Where Temple's bound loses for ¹Σ⁺, ³Σ⁺ and ³Π in LiH₂³⁺ (line, R = 0.8 bohr)

Two electrons move in the continuum around fixed nuclei: Li, H(1) and H(2) lie on a line in that order, with spacing R, where R = 0.8. In atomic units Ĥ = h₁ + h₂ + 1/r₁₂, with h = −∇²/2 − 3/r_Li − 1/r_H(1) − 1/r_H(2). Energies omit the nuclear repulsion, 1/0.8 + 3/0.8 + 3/1.6 = 6.875. The point group is C∞v, of whose rotations about the z axis only multiples of 45° are used to sort the states. In each of the sectors ¹Σ⁺ (totally symmetric), ³Σ⁺ and ³Π (transforming like x), the levels are E₀ ≤ E₁ ≤ …, with each multiplet counted once. How is a trial function's residual spread over kinetic energy, and what does weighting it gain?

Bounds are rounded outwards (lower ones and ρ down, upper ones up), and gaps and percentages come from the printed numbers. Gaps, w and w·m are rounded up, and shares of ‖r‖² down.

Certified lower bounds on the levels of h include −6.439 (1σ), −3.474 (2σ), −2.437 (1π), −2.119 (3σ), −1.676 (4σ), −1.411 (2π) and −1.179 (3π). Their sums bound the levels of Ĥ, as the repulsion is positive. Bazley's projection, 1/r₁₂ ≥ (Q r₁₂ Q)⁻¹ with Q spanned by the pairs of 38 orbitals, restores part of it:

sector | some low configurations without repulsion | Bazley's E₀ ≥ | Bazley's E₁ ≥
¹Σ⁺ | (1σ)² −12.878, 1σ 2σ −9.913, 1σ 3σ −8.558 | −11.286 | −8.940
³Σ⁺ | 1σ 2σ −9.913, 1σ 3σ −8.558, 1σ 4σ −8.115 | −9.132 | −7.924
³Π | 1σ 1π −8.876, 1σ 2π −7.850, 1σ 3π −7.618 | −8.135 | −7.370

For a normalized ψ of K symmetrized correlated Gaussians, λ = ⟨Ĥ⟩ is an upper bound and r = (Ĥ − λ)ψ is the residual. If λ < ρ ≤ E₁, then (Ĥ − E₀)(Ĥ − ρ) ≥ 0, which gives Temple's E₀ ≥ λ − ‖r‖²/(ρ − λ). Even with half its kinetic energy, h is certified to stay above −11.4. So with T the electrons' kinetic energy and any s > 0, Ĥ + c ≥ (T + s)/2 for c = 22.8 + s/2. Dividing the product by Ĥ + c discounts the residual's short wavelengths, and gives the weighted bound E₀ ≥ λ − μ(ρ + c)/(ρ − λ) for a certified μ ≥ 2⟨r|(T + s)⁻¹|r⟩. Both norms are rounded up far enough to cover the rounding of λ.

Both norms come from m(t) = ⟨r|exp(−tT)|r⟩, in which kinetic energies above about 1/t are damped: ‖r‖² = m(0), and μ must be at least 2∫exp(−st)m(t)dt over t > 0. That integrand is convex, so trapezoids overestimate it, and any μ ≥ Σ w·m will do. The weight w is exp(−st) times the lengths of the intervals beside t, with 2/s for the unbounded one. Each sector's first table has m for several bases, and that sum for the largest, all rounded up. Its second compares some smaller bases' gaps with their error, estimated by the height δ of their λ above the best one.

¹Σ⁺ has ρ = −8.94, s = 5 and c = 25.3:

t | m, K = 16 | m, K = 64 | m, K = 256 | w | w·m
0 | 8.36 | 1.61 | 0.310 | 2.00×10⁻⁷ | 6.20×10⁻⁸
2×10⁻⁷ | not computed | not computed | 0.0425 | 1.00×10⁻⁶ | 4.25×10⁻⁸
1×10⁻⁶ | not computed | not computed | 0.00885 | 4.80×10⁻⁶ | 4.25×10⁻⁸
5×10⁻⁶ | not computed | 0.292 | 0.00210 | 1.90×10⁻⁵ | 3.99×10⁻⁸
2×10⁻⁵ | not computed | 0.129 | 0.000798 | 9.50×10⁻⁵ | 7.59×10⁻⁸
0.0001 | 2.01 | 0.0475 | 0.000293 | 0.000480 | 1.41×10⁻⁷
0.0005 | 0.764 | 0.0130 | 9.60×10⁻⁵ | 0.00190 | 1.83×10⁻⁷
0.002 | 0.341 | 0.00411 | 3.21×10⁻⁵ | 0.00941 | 3.03×10⁻⁷
0.01 | 0.0831 | 0.000988 | 6.36×10⁻⁶ | 0.0457 | 2.91×10⁻⁷
0.05 | 0.0141 | 0.000138 | 7.05×10⁻⁷ | 0.148 | 1.05×10⁻⁷
0.2 | 0.00213 | 1.35×10⁻⁵ | 7.39×10⁻⁸ | 0.203 | 1.51×10⁻⁸

The sum is at most 1.31×10⁻⁶. With μ = 1.31×10⁻⁶ and λ = −11.16308840 the gap is 1.31×10⁻⁶·16.36/2.22308840 ≤ 0.00000965, against Temple's 0.310/2.22308840 ≤ 0.140. So E₀ ∈ [−11.16309805, −11.16308840].

K | λ | δ | ‖r‖² | μ | Temple gap/δ | weighted gap/δ
1 | −10.337 | 0.826 | 40.6 | 1.39 | 35 | 20
2 | −10.916 | 0.247 | 36.1 | 0.450 | 74 | 15
4 | −11.068 | 0.0951 | 25.4 | 0.175 | 126 | 14
8 | −11.134 | 0.0291 | 18.1 | 0.0619 | 283 | 16
16 | −11.1577 | 0.00539 | 8.36 | 0.0128 | 699 | 18

³Σ⁺ has ρ = −7.924, s = 5 and c = 25.3:

t | m, K = 16 | m, K = 64 | m, K = 256 | w | w·m
0 | 7.82 | 1.84 | 0.288 | 1.00×10⁻⁶ | 2.88×10⁻⁷
1×10⁻⁶ | not computed | not computed | 0.0202 | 5.00×10⁻⁶ | 1.01×10⁻⁷
5×10⁻⁶ | not computed | not computed | 0.00601 | 1.90×10⁻⁵ | 1.15×10⁻⁷
2×10⁻⁵ | not computed | 0.309 | 0.00243 | 9.50×10⁻⁵ | 2.31×10⁻⁷
0.0001 | 2.85 | 0.122 | 0.000876 | 0.000480 | 4.21×10⁻⁷
0.0005 | 1.24 | 0.0329 | 0.000316 | 0.00190 | 6.01×10⁻⁷
0.002 | 0.597 | 0.0111 | 0.000127 | 0.00941 | 1.20×10⁻⁶
0.01 | 0.150 | 0.00287 | 3.06×10⁻⁵ | 0.0457 | 1.40×10⁻⁶
0.05 | 0.0250 | 0.000404 | 4.00×10⁻⁶ | 0.148 | 5.92×10⁻⁷
0.2 | 0.00346 | 3.79×10⁻⁵ | 3.84×10⁻⁷ | 0.203 | 7.80×10⁻⁸

The sum is at most 5.03×10⁻⁶. With μ = 5.03×10⁻⁶ and λ = −9.1208909 the gap is 5.03×10⁻⁶·17.376/1.1968909 ≤ 0.0000731, against Temple's 0.288/1.1968909 ≤ 0.241. So E₀ ∈ [−9.1209640, −9.1208909].

K | λ | δ | ‖r‖² | μ | Temple gap/δ | weighted gap/δ
4 | −8.973 | 0.148 | 18.9 | 0.197 | 122 | 22
8 | −9.072 | 0.0489 | 12.6 | 0.0872 | 224 | 27
16 | −9.110 | 0.0109 | 7.82 | 0.0214 | 605 | 29
32 | −9.1190 | 0.00189 | 3.51 | 0.00430 | 1554 | 33
64 | −9.12069 | 0.000201 | 1.84 | 0.000491 | 7650 | 35

³Π has ρ = −7.37, s = 5 and c = 25.3 (its Gaussians also reach ³Φ, which Bazley's bound puts above −7.039):

t | m, K = 16 | m, K = 64 | m, K = 256 | w | w·m
0 | 5.07 | 1.12 | 0.367 | 5.00×10⁻⁶ | 1.84×10⁻⁶
5×10⁻⁶ | not computed | not computed | 0.0131 | 2.00×10⁻⁵ | 2.62×10⁻⁷
2×10⁻⁵ | not computed | 0.103 | 0.00503 | 9.50×10⁻⁵ | 4.78×10⁻⁷
0.0001 | 1.18 | 0.0393 | 0.00176 | 0.000480 | 8.45×10⁻⁷
0.0005 | 0.389 | 0.0131 | 0.000759 | 0.00190 | 1.45×10⁻⁶
0.002 | 0.176 | 0.00530 | 0.000372 | 0.00941 | 3.51×10⁻⁶
0.01 | 0.0640 | 0.00161 | 0.000128 | 0.0457 | 5.85×10⁻⁶
0.05 | 0.0157 | 0.000299 | 2.68×10⁻⁵ | 0.148 | 3.97×10⁻⁶
0.2 | 0.00239 | 3.96×10⁻⁵ | 3.64×10⁻⁶ | 0.203 | 7.39×10⁻⁷

The sum is at most 1.90×10⁻⁵. With μ = 1.90×10⁻⁵ and λ = −8.118922 the gap is 1.90×10⁻⁵·17.93/0.748922 ≤ 0.000455, against Temple's 0.367/0.748922 ≤ 0.491. So E₀ ∈ [−8.119377, −8.118922].

K | λ | δ | ‖r‖² | μ | Temple gap/δ | weighted gap/δ
1 | −7.396 | 0.723 | 21.5 | 1.01 | 1144 | 963
2 | −7.905 | 0.214 | 22.2 | 0.338 | 194 | 53
4 | −8.039 | 0.0799 | 15.9 | 0.125 | 297 | 42
8 | −8.098 | 0.0209 | 10.3 | 0.0374 | 677 | 44

At most 2.72 m(t) of ‖r‖² can lie at kinetic energies T < 1/t, so the rest lies higher. That share is shown for the largest basis, using a lower bound on its ‖r‖². The table also gives the factors by which the error and the two norms fall as K grows, and the enclosure's width relative to the ionization energy (the ion's ground energy, from a separate trial function, less this level's upper bound: −6.438 + 11.163 = 4.725 for ¹Σ⁺, −6.438 + 9.120 = 2.682 for ³Σ⁺, −6.438 + 8.118 = 1.680 for ³Π).

sector | share of ‖r‖² | K | δ falls by | μ by | ‖r‖² by | width | seconds for the largest basis
¹Σ⁺ | 1 − 2.72·0.00885/0.308 ≥ 92% at T > 1000000 | 4 → 16 | 18 | 14 | 3.0 | 0.00020% | 47
³Σ⁺ | 1 − 2.72·0.0202/0.287 ≥ 80% at T > 1000000 | 16 → 64 | 54 | 44 | 4.3 | 0.0027% | 46
³Π | 1 − 2.72·0.0131/0.365 ≥ 90% at T > 200000 | 2 → 8 | 10 | 9.0 | 2.2 | 0.027% | 66